N-representability conditions beyond T1 and T2: the out-of-plane π electrons of the radical cation of cis-hex-3-ene-1,5-diyne with its C4–C5 bond stretched to 1.60 Å

C₆H₄⁺, the radical cation of cis-hex-3-ene-1,5-diyne (SMILES C#C/C=C\C#C, with its heavy atoms numbered from the left), with its C4–C5 bond stretched from 1.38 to 1.60 Å. Bond lengths in Å: C1–C2, C5–C6 1.22; C2–C3 1.38; C3–C4 1.39. We keep 5 electrons in 6 localized ROHF/6-31G orbitals of the doublet, and freeze the other 34. Filled in the mean field: 1 = π(C1–C2–C3), 2 = π(C5–C6). Half filled: 3 = p(C1) − p(C3) − p(C4). Empty: 4 = π*(C3–C4), 5 = π*(C1–C2), 6 = π*(C5–C6).

H = Σ h_pq E_pq + ½ Σ (pq|rs)(E_pq E_rs − δ_qr E_ps), where E_pq = a_p†a_q + b_p†b_q, and a and b annihilate up and down electrons. Our bounds are for this finite model, defined by these rounded integrals, with h_pq = h_qp, (pq|rs) = (qp|rs) = (rs|pq) and all others zero. Repulsion integrals under 15 were replaced by their mean field. All energies are in millihartree.
h11 = −1662, h22 = −1581, h33 = −1512, h44 = −1311, h55 = −1175, h66 = −1170, h12 = −30, h13 = 56, h14 = −8, h15 = 74, h23 = 39, h24 = 3, h26 = −91, h34 = 15, h35 = 53, h36 = −46, h45 = 51, h46 = 43, h56 = −18
(11|11) = 401, (11|22) = 167, (11|33) = 297, (11|44) = 312, (11|55) = 405, (11|66) = 153, (22|22) = 428, (22|33) = 232, (22|44) = 237, (22|55) = 148, (22|66) = 450, (33|33) = 318, (33|44) = 361, (33|55) = 278, (33|66) = 216, (44|44) = 475, (44|55) = 239, (44|66) = 208, (55|55) = 504, (55|66) = 139, (66|66) = 513
(13|13) = 81, (14|14) = 49, (15|15) = 92, (23|23) = 43, (24|24) = 22, (26|26) = 122, (34|34) = 101, (35|35) = 54, (36|36) = 21, (45|45) = 15
(11|13) = 41, (11|15) = −54, (11|23) = −37, (11|26) = 15, (11|34) = −67, (11|36) = 23, (11|45) = 33, (22|13) = −33, (22|23) = 58, (22|24) = 19, (22|26) = 34, (22|34) = 54, (22|35) = −26, (22|46) = 18, (33|13) = −31, (33|23) = −40, (33|24) = −22, (33|26) = 18, (33|35) = −21, (33|36) = 23, (44|12) = 27, (44|13) = −87, (44|14) = 46, (44|15) = −26, (44|16) = −17, (44|23) = −63, (44|24) = −36, (44|25) = 19, (44|26) = 33, (44|35) = −60, (44|36) = 38, (55|12) = −15, (55|13) = 103, (55|14) = −31, (55|23) = −30, (55|34) = −59, (55|35) = 54, (55|36) = 18, (55|45) = 26, (66|13) = −27, (66|23) = 80, (66|24) = 30, (66|34) = 47, (66|35) = −22, (66|36) = −34
(12|13) = −17, (13|14) = −39, (13|34) = −17, (13|35) = 41, (14|34) = −43, (15|34) = 17, (15|35) = 53, (15|45) = −26, (23|24) = 24, (23|36) = −20, (24|34) = −30, (26|36) = 42, (26|46) = 20, (34|45) = −30, (34|46) = 18

We want a narrow window on the energy E of the lowest doublet. What should we reach for if even the three-index conditions T1 and T2 aren't enough? The variational 2-RDM (two-electron reduced density matrix) lower bound, or bootstrap, is a semidefinite program. Its unknowns are the one- and two-body moments (expectation values), and it minimizes ⟨H⟩ under conditions that the true state meets. The moments that it finds, the minimizer, need not be those of any state. They can be taken real, and averaged over spin rotations. For an open shell, averaging over rotations makes the program smaller but the bound weaker. We start with the sum rules ⟨N⟩ = 5, ⟨E_pq N⟩ = 5⟨E_pq⟩ and ⟨S²⟩ = ¾, and with ⟨O†O⟩ ≥ 0 for every O that removes two electrons (the P condition), adds two (Q) or moves one (G). Once we have added the three-index conditions, we set a target for the gap. At each step we try several further conditions, and keep the cheapest that meets the target, or else the cheapest that gains at least nine tenths as much as the best.

For orbital 1, say, α1 = a1†a1, β1 = b1†b1, α1′ = 1 − α1, n1 = E11, m1 = 2 − n1, and s1 and d1 project on single and double occupation. A configuration lists the number of electrons in each orbital. The upper bound comes from a trial state, here the lowest doublet eigenvector, at −5620.341. Its main configurations, with their weights rounded down, are 221000 91.7%, 201002 2.1%, 121010 1.4%, 021020 1.0%, 211001 0.56%, 120200 0.37%. Numbers are computed in floating point unless they are called proved. Proved bounds are rounded outwards. Unproved energies and gains can be off by 1 in their last digit, as we round them so that they add up. Working uses the printed numbers, an expectation value given without working uses the unrounded moments, and a 0 may be a small number rounded.

P, Q and G give −5636.238, which leaves a gap of 15.897. We show a few of the moments, rounded, in units of 10⁻³. We mostly pick ones that differ a lot from the trial state's, or that a test below depends on.
moment | meaning | trial state | minimizer
d4 | π*(C3–C4) doubly occupied | 9 | 26
m2 | holes in π(C5–C6) | 59 | 105
n4 | electrons in π*(C3–C4) | 26 | 61
m1m2 | holes in π(C1–C2–C3) times holes in π(C5–C6) | 4 | 67
E43 | an electron from orbital 3 to π*(C3–C4) | −16 | −13
E51² | a pair from π(C1–C2–C3) to π*(C1–C2) | −201 | −239
E63E46 | electrons from orbital 3 to π*(C5–C6) and from π*(C5–C6) to π*(C3–C4) | 1 | 19
Against the trial state, the minimizer changes the terms of H that move no electrons by +31.89. Among the others, it saves most on moving an electron from orbital 3 to π*(C3–C4) (−6.23), then a pair from π(C1–C2–C3) to π*(C1–C2) (−3.51), then two electrons from π(C1–C2–C3) and orbital 3 to π*(C3–C4) (−3.50).

Erdahl's T1 condition is ⟨O†O + OO†⟩ ≥ 0 for any sum O of products of three annihilators. The three-body terms cancel. T2 is like T1, but for products of a creator followed by two annihilators. The negative eigenvalues of the whole T1 matrix, over spin orbitals, add up to −348 in those units, with most weight on products of the orbitals 134 (11%), 236 (9%), 145 (9%) and 135 (8%). Those of T2 add up to −1529, led by 1†13 (4%), 1†14 (3%), 4†15 (3%) and 1†15 (3%).

To find the numbered tests, we scan thousands of simple inequalities at the minimizer, and pick a few that it breaks, favouring short ones with a large estimated gain.

(1) This tests the amplitude for moving an electron from orbital 3 to π*(C3–C4) with the T2 operators u = b4†a3a4, v = b6†a3a6 and w = b6†a4a6, writing (u,v) for ⟨u†v + vu†⟩.
(u,u) = ⟨α3α4β4′ + α3′α4′β4⟩ = ⟨β4 + α3α4 − α3β4 − α4β4⟩ = 31 + 4 − 9 − 26 = 0
(v,v) = ⟨α3α6β6′ + α3′α6′β6⟩ = ⟨β6 + α3α6 − α3β6 − α6β6⟩ = 35 + 15 − 16 − 31 = 3
(w,w) = ⟨α4α6β6′ + α4′α6′β6⟩ = ⟨β6 + α4α6 − α4β6 − α6β6⟩ = 35 + 8 − 7 − 31 = 5
(u,v) = ⟨−a4†b6†b4a6⟩ = 1
(u,w) = ⟨a6†b4†b6a3⟩ = 4
(v,w) = ⟨a4†a3α6 − a4†a3β6⟩ = −5 − (−1) = −4
For O = 2u − v − w, (O,O) = 4(0) + 3 + 5 − 4(1) − 4(4) + 2(−4) = −20, which is impossible. The trial state gives 19.4.

T2′ extends T2 by letting each of its two squares add its own single annihilators, on any of the same orbitals, to O.
Adding all of T1, which costs 2695, leaves 4.611. Adding all of T2′ as well, which costs 30201, leaves 0.404.

Step 1. Together they give −5620.745, which leaves a gap of 0.404. We set a target of 0.04. The unit is now 10⁻⁴.
moment | meaning | trial state | minimizer
m2 | holes in π(C5–C6) | 593 | 610
n4 | electrons in π*(C3–C4) | 261 | 279
s3 | orbital 3 singly occupied | 9776 | 9751
E31 | an electron from π(C1–C2–C3) to orbital 3 | −731 | −728
E43 | an electron from orbital 3 to π*(C3–C4) | −163 | −162
Against the trial state, the minimizer changes the terms of H that move no electrons by +1.59. Among the others, it saves most on moving an electron from π(C1–C2–C3) to orbital 3 (−0.23), then an electron from orbital 3 to π*(C3–C4) (−0.19), then an electron from π(C5–C6) to orbital 3 (−0.16).

We can ask that a few orbitals have a positive reduced density matrix, with only the electron numbers and spins that the other orbitals can complete. Its higher moments are new unknowns, shared with any other condition on those orbitals. Three-positivity is ⟨O†O⟩ ≥ 0 for every O with terms of degree one and three, with the three-body moments as new unknowns.
A condition's cost is its number of Lagrange multipliers: one for an equation or inequality, and r(r + 1)/2 for each spin block with r rows, which makes 2034 for P, Q and G. Its least eigenvalue is that of its matrix at the current minimizer, in the moments' units, with a row for each distinct product of operators. Its gain is the rise in the bound when we add it and solve again. A density matrix has a row for each allowed state. Higher moments are chosen to make the least eigenvalue as large as possible, even where kept conditions share them.
To search for good orbitals for a type and size of condition, we find its least eigenvalue on up to 20 sets, and try those where it is lowest.
condition | cost | least eigenvalue | gain
density matrix of {2,3,6} | 104 | 0.01 | 0.000
density matrix of {1,2,3,4} | 846 | −0.09 | 0.051
density matrix of {1,3,4,5} | 846 | −0.06 | 0.027
density matrix of {2,3,4,6} | 846 | −0.04 | 0.030
density matrices of all triples | 2080 | 0.01 | 0.000
three-positivity on {1,2,3,4} | 5732 | −1.1 | 0.024
three-positivity on {1,2,3,4,5} | 21330 | −2.4 | 0.152
three-positivity on {1,2,3,4,6} | 21330 | −2.0 | 0.117
We keep three-positivity on {1,2,3,4,5}, and the gap falls to 0.252.

Step 2.
moment | meaning | trial state | minimizer
m1 | holes in π(C1–C2–C3) | 639 | 649
n4 | electrons in π*(C3–C4) | 261 | 270
s3 | orbital 3 singly occupied | 9776 | 9766
E31 | an electron from π(C1–C2–C3) to orbital 3 | −731 | −735
E62 | an electron from π(C5–C6) to π*(C5–C6) | −200 | −201

The Brillouin conditions are ⟨[H, E_pq]⟩ = 0, which holds in any eigenstate.
condition | cost | least eigenvalue | gain
Brillouin conditions | 15 | – | 0.000
density matrix of {2,3,6} | 104 | 0.02 | 0.000
density matrix of {1,2,3,6} | 846 | −0.01 | 0.010
density matrix of {2,3,4,6} | 846 | −0.03 | 0.033
density matrix of {2,3,5,6} | 846 | 0 | 0.001
three-positivity on {2,3,4,6} | 5732 | −0.27 | 0.010
three-positivity on {1,2,3,4,6} | 21330 | −0.92 | 0.071
three-positivity on {2,3,4,5,6} | 21330 | −0.65 | 0.035
We keep three-positivity on {1,2,3,4,6}, and the gap falls to 0.181.

Step 3. The unit is now 10⁻⁵.
moment | meaning | trial state | minimizer
m1 | holes in π(C1–C2–C3) | 6389 | 6457
n4 | electrons in π*(C3–C4) | 2606 | 2665
s3 | orbital 3 singly occupied | 97760 | 97692
E51 | an electron from π(C1–C2–C3) to π*(C1–C2) | 2408 | 2413
E62 | an electron from π(C5–C6) to π*(C5–C6) | −2003 | −1998

condition | cost | least eigenvalue | gain
density matrix of {2,3,6} | 104 | 0.36 | 0.001
density matrix of {1,2,3,5} | 846 | 0.03 | 0.006
density matrix of {1,2,3,6} | 846 | 0.04 | 0.006
density matrix of {2,3,4,6} | 846 | 0.03 | 0.011
three-positivity on {1,2,3,5} | 5732 | 0.60 | 0.000
three-positivity on {1,2,3,5,6} | 21330 | −0.91 | 0.022
three-positivity on {2,3,4,5,6} | 21330 | −0.21 | 0.010
We keep three-positivity on {1,2,3,5,6}, and the gap falls to 0.159.

We stop here, as the program now has too many unknowns.

These three additions cost 63990, and fall short of the target. Leaving out each addition in turn would lose 0.113, 0.066 and 0.022. With our additions but without T2′, the gap would be 0.250. For the member of the multiplet with Sz = S, which S₊ annihilates, instead of the average over rotations, P, Q, G, T1 and T2′ alone would leave 0.076.

For the conditions that we kept, the Lagrange multipliers write H as a constant plus terms with nonnegative expectation values (a sum-of-squares certificate, too long to print). Rounding them and the trial state, checking in exact arithmetic and rounding the result outwards proves −5620.501 ≤ E ≤ −5620.341.
Evaluating the certificate in the trial state shows where the remaining gap is, rounded so as to add up: 0.014 in all of T1, 0.050 in all of T2′, 0.042 in three-positivity on {1,2,3,4,5}, 0.035 in three-positivity on {1,2,3,4,6} and 0.018 in three-positivity on {1,2,3,5,6}. The other conditions have under 0.001 each.